Three lower bounds compared for a hindered plane rotor

(a) A plane rotor has H = −d²/dθ² + V with V = −(1/10) cos θ − (1/10) cos 2θ + (1/2) cos 3θ, on 2π-periodic functions and in units of its rotational constant. E₀ is its lowest energy. Bound E₀ by a solvable potential, by a factorization and by Temple's inequality.
(b) As in (a), with V = −(1/2) cos θ − (1/10) cos 2θ + (1/2) cos 3θ.

Bounds are rounded outwards (lower ones down, upper ones up). Gaps, percentages and ratios of misses come from the rounded numbers as printed.

(a) The ground state has no node, so work among states even in θ. With c = cos θ ∈ [−1, 1], V = 2c³ − c²/5 − 8c/5 + 1/10.

Without V, level n is n². Since
  V + 13/25 = 2c³ − c²/5 − 8c/5 + 31/50 = 2(c − 11/20)²(c + 1) + (3/200 − c/200) ≥ 0
min–max gives E₀ ≥ −13/25.

For real W(θ), integrating ‖ψ′ + Wψ‖² by parts gives H = A†A + U, with A = d/dθ + W and U = V + W′ − W². As A†A ≥ 0, E₀ ≥ inf U, and a number lies under U if the difference can be written with no negative term. With W = (bc² + a) sin θ, U = b²c⁶ + (2ab − b²)c⁴ + (3b + 2)c³ + (a² − 2ab − 1/5)c² + (a − 2b − 8/5)c + 1/10 − a², and inf U is largest near a = 0.253 and b = −0.653. For W = (7/25 − 17c²/25) sin θ,
  W′ = 41c/25 − 51c³/25 and W² = −289c⁶/625 + 527c⁴/625 − 287c²/625 + 49/625
  U = 289c⁶/625 − 527c⁴/625 − c³/25 + 162c²/625 + c/25 + 27/1250
  U + 1/10 = (c + 1)²(1 − c)[(1 − c)(289c²/625 + 51/625) + 1/25] ≥ 0
so E₀ ≥ −1/10 = −0.1.

Let E₁ be the next level in this sector. Without V, level n is n². Since
  V + 13/25 = 2c³ − c²/5 − 8c/5 + 31/50 = 2(c − 11/20)²(c + 1) + (3/200 − c/200) ≥ 0
min–max gives E₁ ≥ 1 − 13/25 = 12/25 > 9/20. If E₁ ≥ ρ, then (H − E₀)(H − ρ) ≥ 0, so a state of mean energy η < ρ and variance σ² gives Temple's bounds η − σ²/(ρ − η) ≤ E₀ ≤ η.

For ψ = 1, (H − 1/10)ψ = 2c³ − c²/5 − 8c/5. Averaging over the normalized measure, ⟨cⁿ⁺²⟩/⟨cⁿ⟩ = (n + 1)/(n + 2) and odd moments vanish, so ⟨c²⟩ = 1/2, ⟨c⁴⟩ = 3/8 and ⟨c⁶⟩ = 5/16. Then
  (ψ, (H − 1/10)ψ) = ⟨2c³ − c²/5 − 8c/5⟩ = −1/10
  ‖(H − 1/10)ψ‖² = ⟨4c⁶ − 4c⁵/5 − 159c⁴/25 + 16c³/25 + 64c²/25⟩ = 5/4 − 477/200 + 32/25 = 29/200
so η = 1/10 − 1/10 = 0 and σ² = 29/200 − (1/10)² = 27/200. Thus E₀ ≥ −(27/200)/(9/20) = −3/10 = −0.3.

So −0.100 ≤ E₀ ≤ 0.000, a gap of 20% of the zero-point energy (0.488). Numerically (uncertified) E₀ ≈ −0.0195. On the same scale the lower bounds −0.520, −0.100 and −0.300 miss it by 103%, 16% and 57%, and the upper by 4.0%. Here the factorization comes 0.2805/0.0805 ≈ 3.5 times closer than Temple's inequality.

(b) With c = cos θ ∈ [−1, 1], V = 2c³ − c²/5 − 2c + 1/10.

Without V, level n is n². Since
  V + 3/4 = 2c³ − c²/5 − 2c + 17/20 = (c − 3/5)²(2c + 51/25) + (4/25)(c − 17/20)² ≥ 0
min–max gives E₀ ≥ −3/4.

With W = (kc² + bc + a) sin θ, U = k²c⁶ + 2bkc⁵ + (2ak + b² − k²)c⁴ + (2ab − 2bk + 3k + 2)c³ + (a² − 2ak − b² + 2b − 1/5)c² + (−2ab + a − 2k − 2)c − a² − b + 1/10, and inf U is largest near a = 0.549, b = −0.0680 and k = −0.549. For W = (−9c²/16 − 3c/40 + 9/16) sin θ,
  W′ = −27c³/16 − 3c²/20 + 27c/16 + 3/40 and W² = −81c⁶/256 − 27c⁵/320 + 6039c⁴/6400 + 27c³/160 − 6039c²/6400 − 27c/320 + 81/256
  U = 81c⁶/256 + 27c⁵/320 − 6039c⁴/6400 + 23c³/160 + 3799c²/6400 − 73c/320 − 181/1280
  U + 7/40 = (c + 1)(1 − c)[(c − 1/5)²[(1 − c)(81c/256 + 135/256) + 9/320] + (c/400 + 91/8000)] ≥ 0
so E₀ ≥ −7/40 = −0.175.

Without V, level n is n². Since
  V + 3/4 = 2c³ − c²/5 − 2c + 17/20 = (c − 3/5)²(2c + 51/25) + (4/25)(c − 17/20)² ≥ 0
min–max gives E₁ ≥ 1 − 3/4 = 1/4.

For ψ = 1 + c/2, Hψ = c⁴ + 19c³/10 − 6c²/5 − 29c/20 + 1/10. Averaging over the normalized measure, ⟨cⁿ⁺²⟩/⟨cⁿ⟩ = (n + 1)/(n + 2) and odd moments vanish, so ⟨c²⟩ = 1/2, ⟨c⁴⟩ = 3/8, ⟨c⁶⟩ = 5/16 and ⟨c⁸⟩ = 35/128. Then
  ‖ψ‖² = ⟨c²/4 + c + 1⟩ = 1/8 + 1 = 9/8
  (ψ, Hψ) = ⟨c⁵/2 + 39c⁴/20 + 13c³/10 − 77c²/40 − 7c/5 + 1/10⟩ = 117/160 − 77/80 + 1/10 = −21/160
  ‖Hψ‖² = ⟨c⁸ + 19c⁷/5 + 121c⁶/100 − 373c⁵/50 − 387c⁴/100 + 193c³/50 + 149c²/80 − 29c/100 + 1/100⟩ = 35/128 + 121/320 − 1161/800 + 149/160 + 1/100 = 453/3200
so η = (−21/160)/(9/8) = −7/60 and σ² = (453/3200)/(9/8) − (7/60)² = 101/900. Thus E₀ ≥ −7/60 − (101/900)/(1/4 + 7/60) = −93/220 > −0.423.

So −0.175 ≤ E₀ ≤ −0.116, a gap of 9.7% of the zero-point energy (0.611). Numerically (uncertified) E₀ ≈ −0.1297. On the same scale the lower bounds −0.750, −0.175 and −0.423 miss it by 102%, 7.4% and 48%, and the upper by 2.2%. Here the factorization comes 0.2933/0.0453 ≈ 6.5 times closer than Temple's inequality.